Exactly solvable pieces for the spin-5/2 Heisenberg model on a modulated face-centred cubic lattice, J = (2/3, −2/3, 1, 1/2)

Spins 5/2 sit on an infinite face-centred cubic lattice with a periodic pattern of couplings. Its 3D cell has two sites (A1, A2), and A2(−1,−1,0) is A2 shifted by (−1,−1,0) cells. Each cell's twelve bonds form four symmetry classes:
class 1, J₁ = 2/3: A1–A2, A1–A2(−1,−1,0), A1–A2(−1,0,−1), A1–A2(0,−1,−1) (making separate nets)
class 2, J₂ = −2/3: A1–A1(0,1,0), A2–A2(1,0,0) (making chains)
class 3, J₃ = 1: A1–A2(−1,0,0), A1–A2(0,−1,0), A1–A2(0,0,−1), A1–A2(−1,−1,−1) (making separate nets)
class 4, J₄ = 1/2: A1–A1(1,0,0), A2–A2(0,1,0) (making chains)
H = Σ J Sᵢ·Sⱼ counts each bond once, with ħ = 1. Bound the ground-state energy per site, e.

Decimal bounds are rounded outwards (lower ones down, upper ones up). Gaps and percentages come from the printed numbers.

Let cₖ be the mean of ⟨S·S⟩ over class k. The classes have 2, 1, 2 and 1 bonds per site, so e = (4/3)c₁ − (2/3)c₂ + 2c₃ + (1/2)c₄. An operator inequality on a small piece, averaged over its symmetry copies, constrains c₁, c₂, c₃ and c₄ in any state. Minimizing e under such constraints gives a lower bound. A piece's sites are numbered as listed, and a sum of spins shares its letter with its quantum number.

Single bonds allow −35/4 ≤ c₁, c₂, c₃, c₄ ≤ 25/4, so e ≥ −905/24, with the optimum c = (−35/4, 25/4, −35/4, −35/4).

Stars.
(a) On the six-arm star {A1, A1(1,0,0), A1(−1,0,0), A2(−1,0,0), A2(0,−1,0), A2(0,0,−1), A2(−1,−1,−1)}, K = S₂+…+S₇ and T = S₁+K give S₁·K = (1/2)T(T+1) − (1/2)K(K+1) − 35/8, with minimum −40 at (K, T) = (15, 25/2) (next −75/2 at (14, 23/2), then −35 at (13, 21/2)). Its bonds 1–4, 1–5, 1–6, 1–7 (class 3) and 1–2, 1–3 (class 4) give 4c₃ + 2c₄ ≥ −40, which the last optimum's −105/2 violates.
(b) On the eight-arm star {A1, A2, A2(−1,0,0), A2(0,−1,0), A2(0,0,−1), A2(−1,−1,0), A2(−1,0,−1), A2(0,−1,−1), A2(−1,−1,−1)}, K = S₂+…+S₉ and T = S₁+K give S₁·K = (1/2)T(T+1) − (1/2)K(K+1) − 35/8, with minimum −105/2 at (K, T) = (20, 35/2) (next −50 at (19, 33/2), then −95/2 at (18, 31/2)). Its bonds 1–2, 1–6, 1–7, 1–8 (class 1) and 1–3, 1–4, 1–5, 1–9 (class 3) give 4c₁ + 4c₃ ≥ −105/2, which the last optimum's −70 violates.
(c) On the ten-arm star {A1, A2, A1(1,0,0), A1(−1,0,0), A2(−1,0,0), A2(0,−1,0), A2(0,0,−1), A2(−1,−1,0), A2(−1,0,−1), A2(0,−1,−1), A2(−1,−1,−1)}, K = S₂+…+S₁₁ and T = S₁+K give S₁·K = (1/2)T(T+1) − (1/2)K(K+1) − 35/8, with minimum −65 at (K, T) = (25, 45/2) (next −125/2 at (24, 43/2), then −60 at (23, 41/2)). Its bonds 1–2, 1–8, 1–9, 1–10 (class 1), 1–5, 1–6, 1–7, 1–11 (class 3) and 1–3, 1–4 (class 4) give 4c₁ + 4c₃ + 2c₄ ≥ −65, which the last optimum's −175/2 violates.
By c₂ ≤ 25/4, (a), (b) and (c), e = (2/3)(−c₂) + (1/6)(4c₃ + 2c₄) + (1/4)(4c₁ + 4c₃) + (1/12)(4c₁ + 4c₃ + 2c₄) ≥ −25/6 − 20/3 − 105/8 − 65/12 = −235/8, now at c = (−25/4, 25/4, −55/8, −25/4).

Simplices.
(d) On the tetrahedron {A1, A2, A1(1,0,0), A2(0,−1,0)}, T = S₁+S₂+S₃+S₄ gives S₁·S₂ + S₁·S₃ + S₁·S₄ + S₂·S₃ + S₂·S₄ + S₃·S₄ = (1/2)T(T+1) − 35/2, with minimum −35/2 at T = 0 (next −33/2 at 1, then −29/2 at 2). Its bonds 1–2, 3–4 (class 1), 1–4, 2–3 (class 3) and 1–3, 2–4 (class 4) give 2c₁ + 2c₃ + 2c₄ ≥ −35/2, which the last optimum's −155/4 violates.
The new optimum also rests on a piece of an earlier kind.
(e) On the four-arm star {A1, A2(−1,0,0), A2(0,−1,0), A2(0,0,−1), A2(−1,−1,−1)}, K = S₂+S₃+S₄+S₅ and T = S₁+K give S₁·K = (1/2)T(T+1) − (1/2)K(K+1) − 35/8, with minimum −55/2 at (K, T) = (10, 15/2) (next −25 at (9, 13/2), then −45/2 at (8, 11/2)). Its four bonds of class 3 give 4c₃ ≥ −55/2, which the last optimum's −55/2 just meets.
By c₂ ≤ 25/4, (e), (b) and (d), e = (2/3)(−c₂) + (1/6)(4c₃) + (5/24)(4c₁ + 4c₃) + (1/4)(2c₁ + 2c₃ + 2c₄) ≥ −25/6 − 55/12 − 175/16 − 35/8 = −385/16, now at c = (−25/4, 25/4, −55/8, 35/8).

Complete multipartite pieces gain nothing, as c = (−25/4, 25/4, −55/8, 35/8) still satisfies all 17 inequalities kept for these pieces, which aren't listed here.

Pieces with weighted inner bonds.
(f) On the four-triangle windmill {A1, A2, A2(0,−1,0), A2(−1,0,0), A2(−1,−1,0), A2(0,0,−1), A2(0,−1,−1), A2(−1,0,−1), A2(−1,−1,−1)}, K = S₂+S₃, L = S₄+S₅, M = S₆+S₇, N = S₈+S₉, P = K+L+M+N and T = S₁+P give 2S₁·P + S₈·S₉ + S₆·S₇ + S₄·S₅ + S₂·S₃ = T(T+1) − P(P+1) + (1/2)N(N+1) + (1/2)M(M+1) + (1/2)L(L+1) + (1/2)K(K+1) − 175/4, with minimum −80 at (K, L, M, N, P, T) = (4, 4, 4, 4, 16, 27/2), (4, 4, 4, 5, 17, 29/2), (4, 4, 5, 5, 18, 31/2), (4, 5, 5, 5, 19, 33/2) and (5, 5, 5, 5, 20, 35/2) (next −79), up to swapping like groups of sites. Its four class-1, four class-3 and four class-4 bonds, counted with their weights, give 8c₁ + 8c₃ + 4c₄ ≥ −80, which the last optimum's −175/2 violates.
By c₂ ≤ 25/4, (e), (b) and (f), e = (2/3)(−c₂) + (1/6)(4c₃) + (1/12)(4c₁ + 4c₃) + (1/8)(8c₁ + 8c₃ + 4c₄) ≥ −25/6 − 55/12 − 35/8 − 10 = −185/8, now at c = (−25/4, 25/4, −55/8, 25/4).

Trial states give upper bounds.
Put A2 down and A1 up in every cell. Then 4 of 4, 0 of 2, 4 of 4 and 0 of 2 bonds are antiparallel, so c = (−25/4, 25/4, −25/4, 25/4) and e ≤ −175/8 = −21.875.
On each antiparallel bond, with i up and j down, now apply exp(−2iθ SˣᵢSʸⱼ), and write s = sin θ, u = cos θ. These gates commute, and a partner of spin S shortens a site's mean spin by u^(2S). Summing 2S over a site's partners gives m = 40. With g = uᵐ⁻¹, a gated bond's ⟨S·S⟩ is multiplied by gᵢgⱼ + s(gᵢ + gⱼ), and any other's by u^(2S) for each partner that its ends don't share:
  c₁ = −(25/4)u⁷⁸ − (25/2)su³⁹
  c₂ = (25/4)u⁴⁰
  c₃ = −(25/4)u⁷⁸ − (25/2)su³⁹
  c₄ = (25/4)u⁴⁰
At s = 0.02, c ≈ (−6.4013, 6.2002, −6.4013, 6.2002) and e ≤ −22.3710.

Each row keeps the pieces above it, except in the last column. Gaps run from the exact fractions above to the −22.3710 of the gated state, relative to its magnitude.
pieces added | inequalities kept for these pieces (the strongest for each left side) | e ≥ | gap | e ≥ from these and single bonds
single bonds | 8 | −37.7084 | 69% | −37.7084
stars | 48 | −29.3750 | 31% | −29.3750
simplices | 2 | −24.0625 | 7.6% | −26.8750
complete multipartite pieces | 17 | −24.0625 | 7.6% | −28.2362
pieces with weighted inner bonds | 2179 | −23.1250 | 3.4% | −23.3334
The last column also rests on:
  2c₃ + 2c₄ ≥ −30, from equal weights on the square {A1, A2, A1(1,0,0), A2(0,−1,0)} (opposite corners first)
  3c₁ + c₂ + 3c₃ + c₄ ≥ −34, from equal weights on the square pyramid {A1, A2, A2(0,0,−1), A1(1,0,0), A1(0,1,0)}
  2c₁ + 6c₃ + c₄ ≥ −195/4, from weights 2 (1–2, 1–3, 1–4, 1–5) and 1 (4–5) on the 5-site piece {A1, A2(−1,0,0), A2(0,0,−1), A2, A2(0,−1,0)}
  for simplices, e = (2/3)(−c₂) + (2/3)c₃ + (5/6)(−c₄) + (2/3)(2c₁ + 2c₃ + 2c₄) ≥ −25/6 − 35/6 − 125/24 − 35/3 = −215/8
  for complete multipartite pieces, e = (10/9)(−c₂) + (11/18)c₃ + (1/36)(2c₃ + 2c₄) + (4/9)(3c₁ + c₂ + 3c₃ + c₄) ≥ −125/18 − 385/72 − 5/6 − 136/9 = −2033/72
  for pieces with weighted inner bonds, e = (2/3)(−c₂) + (1/6)(−c₄) + (1/6)(2c₁ + 6c₃ + c₄) + (1/8)(8c₁ + 8c₃ + 4c₄) ≥ −25/6 − 25/24 − 65/8 − 10 = −70/3
Of the inequalities kept in all rows together, 2237 aren't printed above, as no bound in the table needs them.

So −23.1250 ≤ e ≤ −22.3710. The gated state leaves slack 0.0498 in c₂ ≤ 25/4, 1.8948 in (e), 1.2896 in (b) and 2.3800 in (f). Multiplied by 2/3, 1/6, 1/12 and 1/8, that is 4%, 42%, 14% and 39% of the gap of 0.7540 (99% in all, owing to rounding). With e ≤ −22.3710, single bonds and the lettered inequalities force −7.381 ≤ c₁ ≤ −4.220; c₂ ≥ 5.119; −6.875 ≤ c₃ ≤ −5.744; c₄ ≥ 2.345.

Varying J₄ alone also uses:
  −12c₁ − 12c₂ + 10c₃ ≥ −175/2, from weights 5 (1–2, 3–4) and −6 (1–3, 1–4, 2–3, 2–4) on the tetrahedron {A1, A2(−1,0,0), A2, A1(0,1,0)}
  2c₁ + 2c₃ + 3c₄ ≥ −95/4, from weights 1 (1–2, 1–3, 1–4, 1–5, 3–4, 3–5, 4–5) on the 5-site piece {A1, A1(−1,0,0), A2, A1(1,0,0), A2(0,−1,0)}
  4c₁ + 4c₃ + 3c₄ ≥ −145/4, from weights 1 (1–2, 1–3, 1–4, 1–5, 1–6, 2–3, 2–4, 2–5, 2–6, 3–4, 5–6) on the 6-site piece {A1, A1(1,0,0), A2, A2(0,−1,0), A2(0,0,−1), A2(0,−1,−1)}
  16c₁ + 16c₃ + 15c₄ ≥ −545/4, from weights 5 (1–2, 3–4, 5–6) and 4 (1–3, 1–4, 1–5, 1–6, 2–3, 2–4, 2–5, 2–6) on the 6-site piece {A1, A1(1,0,0), A2, A2(0,−1,0), A2(0,0,−1), A2(0,−1,−1)}
The bound is then a broken line:
J₄ | optimal c | e ≥
0 to 2/3 | (−25/4, 25/4, −55/8, 25/4) | −105/4 + (25/4)J₄
2/3 to 1 | (−5, 25/4, −55/8, 15/4) | −295/12 + (15/4)J₄
1 to 14/11 | (−75/16, 25/4, −55/8, 10/3) | −145/6 + (10/3)J₄
14/11 to 35/22 | (−50/11, 25/4, −295/44, 35/12) | −260/11 + (35/12)J₄
35/22 to 56/33 | (−75/44, 25/4, −145/44, −15/4) | −430/33 − (15/4)J₄
56/33 to 2 | (−25/44, 25/4, −85/44, −25/4) | −290/33 − (25/4)J₄